Ising model on the bcc lattice, with J₁, J₂, J₅ and h

The infinite bcc lattice consists of the integer points (x, y, z) with all three coordinates even or all odd, with metric R² = x² + y² + z². Each site has a spin σ = ±1, and H = Σ J σᵢσⱼ − Σ h σᵢ, counting each pair once, with couplings labelled by symmetry class.

class | R² | example | pairs per site
1 | 3 | (0,0,0) to (1,1,1) | 4
2 | 4 | (0,0,0) to (2,0,0) | 3
5 | 12 | (0,0,0) to (2,2,2) | 4

Bound the ground-state energy per site, E₀, for (J₁, J₂, J₅, h) = (3, 2, 1, 30), (4, 3, −1, 20), (−3, 2, −1, 1), (3, 1, −1, 27), (4, 3, −2, 27), (3, 1, 1, 11) and (20, 10, 9, 128).

With spatial averages M = ⟨σ⟩ and C = ⟨σᵢσⱼ⟩, the energy per site is E = 4J₁C₁ + 3J₂C₂ + 4J₅C₅ − hM. An inequality that holds in every state of a small cluster can be averaged over all the cluster's symmetry images. That makes it a linear constraint on these moments in any configuration, periodic or not. Below, a, b, c, … are the values on a cluster's sites, in order, and brackets give the classes of their pairs. Each step adds a constraint that the last optimum violates, and minimizes E again. The steps were picked from a wider search, with the final certificate known.

For (3, 2, 1, 30), E = −30M + 12C₁ + 6C₂ + 4C₅. Term by term, E ≥ −52 at the moments (M, C₁, C₂, C₅) = (1, −1, −1, −1).
On the pair a (0,0,0), b (1,1,1) [in class 1], L₁ = ⟨(1−a)(1−b)⟩ = 1 − 2M + C₁ ≥ 0. It was −2 at the last optimum; now linear programming gives E ≥ −28 at (1, 1, −1, −1).
On (0,0,0), (2,2,2) [in class 5], L₂ = ⟨(1−a)(1−b)⟩ = 1 − 2M + C₅ ≥ 0. It was −2; now E ≥ −22 at (0, −1, −1, −1).
On the triangle a (0,0,0), b (2,0,0), c (1,1,1) [ac, bc in class 1; ab in 2], ⟨(a+b+c)²⟩ = 3 + 4C₁ + 2C₂ ≥ 1, as the sum is odd, so L₃ = 1 + 2C₁ + C₂ ≥ 0. It was −2; now E ≥ −21 at (1/2, 0, −1, 0).
On (0,0,0), (2,0,0) [in class 2], L₄ = ⟨(1−a)(1−b)⟩ = 1 − 2M + C₂ ≥ 0. It was −1; now E ≥ −52/3 at (1/3, −1/3, −1/3, −1/3).
On the tetrahedron a (0,0,0), b (2,0,0), c (1,−1,1), d (1,1,1) [ac, ad, bc, bd in 1; ab, cd in 2], ⟨(a+b+c+d−1)²⟩ = 5 − 8M + 8C₁ + 4C₂ ≥ 1, so L₅ = 1 − 2M + 2C₁ + C₂ ≥ 0. It was −2/3; now E ≥ −15 at (1/2, 0, 0, 0).
The certificate is E + 15 = 5L₁ + 4L₂ + (5/2)L₄ + (7/2)L₅, in which no term is negative. From above, a search of periodic cells suggests σ = −1 only where x + y + z ≡ 0 mod 4 (4-site cell, D0₃ order). Per cell 8 of 16, 6 of 12 and 8 of 16 pairs are antiparallel, which matches the optimum, so E₀ = −15.
Relative to the ordering energy (a uniformly random configuration’s energy minus this one’s), 15, the gap went 247%, 87%, 47%, 40%, 16%, 0, and dropping one constraint reopens it to 33% (L₁), 27% (L₂), 33% (L₄) or 16% (L₅). For general couplings the multipliers are (h − 6J₂ − 8J₅)/2 on L₁, 4J₅ on L₂, (6J₂ + h − 8J₁ − 8J₅)/4 on L₄ and (8J₁ + 6J₂ + 8J₅ − h)/4 on L₅. Varying J₂ alone, the proof holds for 1/3 ≤ J₂ ≤ 11/3. Above 11/3 the structure is beaten by σ = −1 only where x + y + z ≡ 0, 1 mod 4 (4-site cell, B32 order), with moments (0, 0, −1, −1).

For (4, 3, −1, 20), E = −20M + 16C₁ + 9C₂ − 4C₅. With L₁ to L₅, E ≥ −14 at (1/2, 0, 0, 1).
On a (3,1,−1), b (0,0,0), c (2,0,0), d (0,2,0), e (1,−1,1), f (1,1,1) [ac, be, bf, ce, cf, df in 1; bc, bd, ef in 2; af, cd in a further class 3, with R² = 8; ab, ad, de in a further class 4, with R² = 11; ae in 5], ⟨(b+c+d+2e+f−a−2)²⟩ = 13 − 20M + 12C₁ + 8C₂ − 4C₅ ≥ 1, so L₆ = 3 − 5M + 3C₁ + 2C₂ − C₅ ≥ 0. It was −1/2; now E ≥ −13 at (1/3, −1/3, 1/3, 1).
On a (1,1,−1), b (0,0,0), c (2,0,0), d (0,2,0), e (2,2,0), f (1,1,1), g (0,0,2), add these lines, whose means follow the arrows:
  −6(b + c + d + e) − 10(a + f) → −44M
  4(ab + ac + ad + ae + bf + cf + df + ef) → 32C₁
  6af + 3(ce + de) + 2(bc + bd + bg) → 18C₂
  −4eg → −4C₅
  2cd − (cg + dg) → 0, in class 3
Over 2⁷ states the least sum is −22, so L₇ = 11 − 22M + 16C₁ + 9C₂ − 2C₅ ≥ 0. It was −2/3, but (0, 0, −1, 1) still reaches −13.
On a (0,0,0), b (2,0,0), c (0,2,0), d (1,−1,1), e (−1,1,1), f (1,1,1), g (2,2,2) [ad, ae, af, bd, bf, ce, cf, fg in 1; ab, ac, df, ef in 2; bc, bg, cg, de in 3; be, cd, dg, eg in 4; ag in 5], ⟨(2a+b+c+d+e+f−g−1)²⟩ = 11 − 12M + 18C₁ + 12C₂ − 4C₅ ≥ 1, so L₈ = 5 − 6M + 9C₁ + 6C₂ − 2C₅ ≥ 0. It was −3; now E ≥ −25/2 at (1/4, −1/2, 1/2, 1).
The certificate is E + 25/2 = (5/4)L₅ + (3/4)L₇ + (1/6)L₈ + (13/6)(1 − C₅). Take σ = −1 only at (0,0,0), (2,0,0), (0,2,0), with periods (2,2,2), (2,−2,2), (−2,2,2) (8-site cell). Per cell 24 of 32, 6 of 24 and 0 of 32 pairs are antiparallel, which matches the optimum, so E₀ = −25/2.
Relative to the ordering energy, 25/2, the gap went 12%, 4.0%, 4.0%, 0, and dropping one constraint reopens it to 4.0% (L₇) or 4.0% (L₈). Dropping just L₅ costs nothing. As C₂ = 1/2 − (17/4)L₅ + (1/4)L₇ + (1/2)L₈ − (3/2)(1 − C₅), any configuration within ε of E₀ has 1/2 − (17/5)ε ≤ C₂ ≤ 1/2 + 3ε.

For (−3, 2, −1, 1), E = −M − 12C₁ + 6C₂ − 4C₅. With L₁ to L₈, E ≥ −22 at (0, 1, −1, 1).
On the sites of L₃, (a+b−c)² ≥ 1 gives L₉ = 1 − 2C₁ + C₂ ≥ 0. It was −2; now E ≥ −11 at (1, 1, 1, 1).
The certificate is E + 11 = (1/2)L₄ + (11/2)L₉ + (1 − C₁) + 4(1 − C₅). Take σ = +1 everywhere. Per cell 0 of 4, 0 of 3 and 0 of 4 pairs are antiparallel, which matches the optimum, so E₀ = −11.
Relative to the ordering energy, 11, the gap went 100%, 0, and dropping one constraint reopens it to 100% (L₉). Dropping just L₄ costs nothing. For general couplings the multipliers are h/2 on L₄, (6J₂ − h)/2 on L₉, h − 4J₁ − 6J₂ on (1 − C₁) and −4J₅ on (1 − C₅). Varying h alone, the proof holds for 0 ≤ h ≤ 12.

For (3, 1, −1, 27), E = −27M + 12C₁ + 3C₂ − 4C₅. With L₁ to L₉, E ≥ −86/5 at (3/5, 1/5, 1/5, 1).
On a (0,0,0), b (2,0,0), c (0,2,0), d (−1,1,1), e (1,1,1), f (0,0,2), g (2,2,2) [ad, ae, be, cd, ce, df, ef, eg in 1; ab, ac, af, de in 2; bc, bf, bg, cf, cg, fg in 3; bd, dg in 4; ag in 5], ⟨(2a+b+c+d+e+f−g−3)²⟩ = 19 − 36M + 16C₁ + 14C₂ − 4C₅ ≥ 1, so L₁₀ = 9 − 18M + 8C₁ + 7C₂ − 2C₅ ≥ 0. It was −4/5; now E ≥ −17 at (2/3, 1/3, 1/3, 1).
On a (1,1,−1), b (0,0,0), c (2,0,0), d (0,2,0), e (1,−1,1), f (−1,1,1), g (1,1,1), k (0,0,2), l (2,2,2), add:
  4l − 5(a + c + d + e + f + g + k) − 9b → −40M
  2(ab + be + bf) + ac + ad + bg + ce + cg + df + dg + ek + fk + gk → 16C₁
  3(bc + bd + bk) + ag + eg + fg → 12C₂
  −5bl → −5C₅
  ae + af + cd + ck + dk + ef − 2(cl + dl + kl) → 0, in class 3
  ak + cf + de − (al + el + fl) → 0, in class 4
Over 2⁹ states the least sum is −21, so L₁₁ = 21 − 40M + 16C₁ + 12C₂ − 5C₅ ≥ 0. It was −4/3; now E ≥ −67/4 at (3/4, 1/2, 1/2, 1).
The certificate is E + 67/4 = 9L₁ + (3/4)L₄ + (3/16)L₁₁ + (49/16)(1 − C₅). Take σ = −1 only at (0,0,0), with periods (2,2,2), (2,−2,2), (−2,2,2) (8-site cell). Per cell 8 of 32, 6 of 24 and 0 of 32 pairs are antiparallel, which matches the optimum, so E₀ = −67/4.
Relative to the ordering energy, 67/4, the gap went 2.7%, 1.5%, 0, and dropping one constraint reopens it to 21% (L₁), 0.90% (L₄) or 1.5% (L₁₁). The simpler choice of σ = −1 only at (0,0,0), with periods (0,2,0), (2,0,2), (2,0,−2) (4-site cell) has moments (1/2, 0, 1/3, 1), so the certificate's nonzero term is L₄ = 1/3, and it lies (3/4)·(1/3) = 1/4 above the lower bound.

For (4, 3, −2, 27), E = −27M + 16C₁ + 9C₂ − 8C₅. With L₁ to L₁₁, E ≥ −307/16 at (7/16, −1/8, 7/24, 1).
On the sites of L₁₁, add:
  3l − 3(a + c + d + e + f + g + k) − 6b → −24M
  2(ab + be + bf + bg) + ac + ad + ce + cg + df + dg + ek + fk + gk − gl → 16C₁
  3(bc + bd + bk) + ag + eg + fg → 12C₂
  −5bl → −5C₅
  ae + af + cd + ck + dk + ef − 2(cl + dl + kl) → 0, in class 3
  ak + cf + de − (al + el + fl) → 0, in class 4
Over 2⁹ states the least sum is −13, so L₁₂ = 13 − 24M + 16C₁ + 12C₂ − 5C₅ ≥ 0. It was −1; now E ≥ −37/2 at (1/2, 0, 1/3, 1).
The certificate is E + 37/2 = 4L₁ + (1/16)L₁₁ + (11/16)L₁₂ + (17/4)(1 − C₅). Take σ = −1 only at (0,0,0), with periods (0,2,0), (2,0,2), (2,0,−2) (4-site cell). Per cell 8 of 16, 4 of 12 and 0 of 16 pairs are antiparallel, which matches the optimum, so E₀ = −37/2.
Relative to the ordering energy, 37/2, the gap went 3.7%, 0, and dropping one constraint reopens it to 6.9% (L₁), 0.27% (L₁₁) or 3.7% (L₁₂). The simpler choice of σ = −1 only where x ≡ 0 mod 2 (2-site cell, B2 order) has moments (0, −1, 1, 1), so the certificate's nonzero terms are L₁₁ = 12 and L₁₂ = 4, and it lies (1/16)·12 + (11/16)·4 = 7/2 above the lower bound.

For (3, 1, 1, 11), E = −11M + 12C₁ + 3C₂ + 4C₅. With L₁ to L₁₂, E ≥ −13 at (0, −1, 1, −1).
On (0,0,0), (1,1,1), (2,2,2) [ab, bc in 1; ac in 5], (a+b+c)² ≥ 1 gives L₁₃ = 1 + 2C₁ + C₅ ≥ 0. It was −2; now E ≥ −8 at (1/3, −1/3, 1/3, −1/3).
On a (1,−1,−1), b (1,1,−1), c (0,0,0), d (2,0,0), e (0,2,0), f (2,2,0), g (1,−1,1), k (−1,1,1), l (1,1,1), m (3,1,1), o (0,0,2), p (2,0,2), add:
  −(e + f + o + p) − 2(b + g) − 4(k + l + m) − 6(c + d) − 8a → −40M
  6(ac + ad) + 4(ck + dm) + 2(cl + dl) + bc + bd + be + bf + cg + dg + ek + el + fl + fm + go + gp + ko + lo + lp + mp → 40C₁
  4cd + 2(bl + gl) + ce + co + df + dp → 12C₂
  6(ak + am) → 12C₅
  2(cm + dk) − (em + fk + kp + mo) → 0, in class 4
Over 2¹² states the least sum is −24, so L₁₄ = 6 − 10M + 10C₁ + 3C₂ + 3C₅ ≥ 0. It was −2/3; now E ≥ −22/3 at (1/3, −1/3, 5/9, −1/3).
The certificate is E + 22/3 = (1/3)L₁ + (1/6)L₂ + (5/6)L₁₃ + L₁₄. Take σ = −1 only where z ≡ 0 mod 3 (3-site cell, C11b order). Per cell 8 of 12, 2 of 9 and 8 of 12 pairs are antiparallel, which matches the optimum, so E₀ = −22/3.
Relative to the ordering energy, 22/3, the gap went 77%, 9.1%, 0, and dropping one constraint reopens it to 1.3% (L₁), 2.3% (L₂), 17% (L₁₃) or 9.1% (L₁₄). As C₁ = −1/3 + (1/3)L₁ − (1/3)L₂ + (1/3)L₁₃, any configuration within ε of E₀ has −1/3 − 2ε ≤ C₁ ≤ −1/3 + ε.

For (20, 10, 9, 128), E = −128M + 80C₁ + 30C₂ + 36C₅. With L₁ to L₁₄, E ≥ −342/5 at (2/5, −1/5, 1/5, −1/5).
On a (0,0,−2), b (2,0,−2), c (1,−1,−1), d (1,1,−1), e (0,−2,0), f (2,−2,0), g (0,0,0), k (2,0,0), l (0,2,0), m (2,2,0), o (1,−1,1), p (1,1,1), r (0,0,2), s (2,0,2), add:
  −2(a + b + e + f + l + m + r + s) − 4(c + d + g + k + o + p) → −40M
  2(cg + ck + dg + dk + go + gp + ko + kp) + ac + ad + bc + bd + ce + cf + dl + dm + eo + fo + lp + mp + or + os + pr + ps → 32C₁
  4gk + 2(cd + co + dp + op) → 12C₂
  af + am + be + bl + es + fr + ls + mr → 8C₅
Over 2¹⁴ states the least sum is −20, so L₁₅ = 5 − 10M + 8C₁ + 3C₂ + 2C₅ ≥ 0. It was −2/5; now E ≥ −66 at (0, 0, −1, −1).
The certificate is E + 66 = 18L₂ + 6L₅ + 2L₁₃ + 8L₁₅. Take σ = −1 only where x + y + z ≡ 0, 1 mod 4 (4-site cell, B32 order). Per cell 8 of 16, 12 of 12 and 16 of 16 pairs are antiparallel, which matches the optimum, so E₀ = −66.
Relative to the ordering energy, 66, the gap went 3.6%, 0, and dropping one constraint reopens it to 28% (L₂) or 3.6% (L₁₅). Dropping just L₅ or L₁₃ costs nothing. For general couplings the multipliers are (18J₂ + 16J₅ − 8J₁ − h)/2 on L₂, (42J₂ + 24J₅ − 12J₁ − 3h)/2 on L₅, (6J₂ + 8J₅ − h)/2 on L₁₃ and (4J₁ − 12J₂ − 8J₅ + h)/2 on L₁₅. Varying h alone, the proof holds for 112 ≤ h ≤ 132. Above 132 the structure is beaten by σ = −1 only where x + y + z ≡ 0 mod 4 (4-site cell, D0₃ order), with moments (1/2, 0, 0, 0).

The searches whose results were kept took 3 s.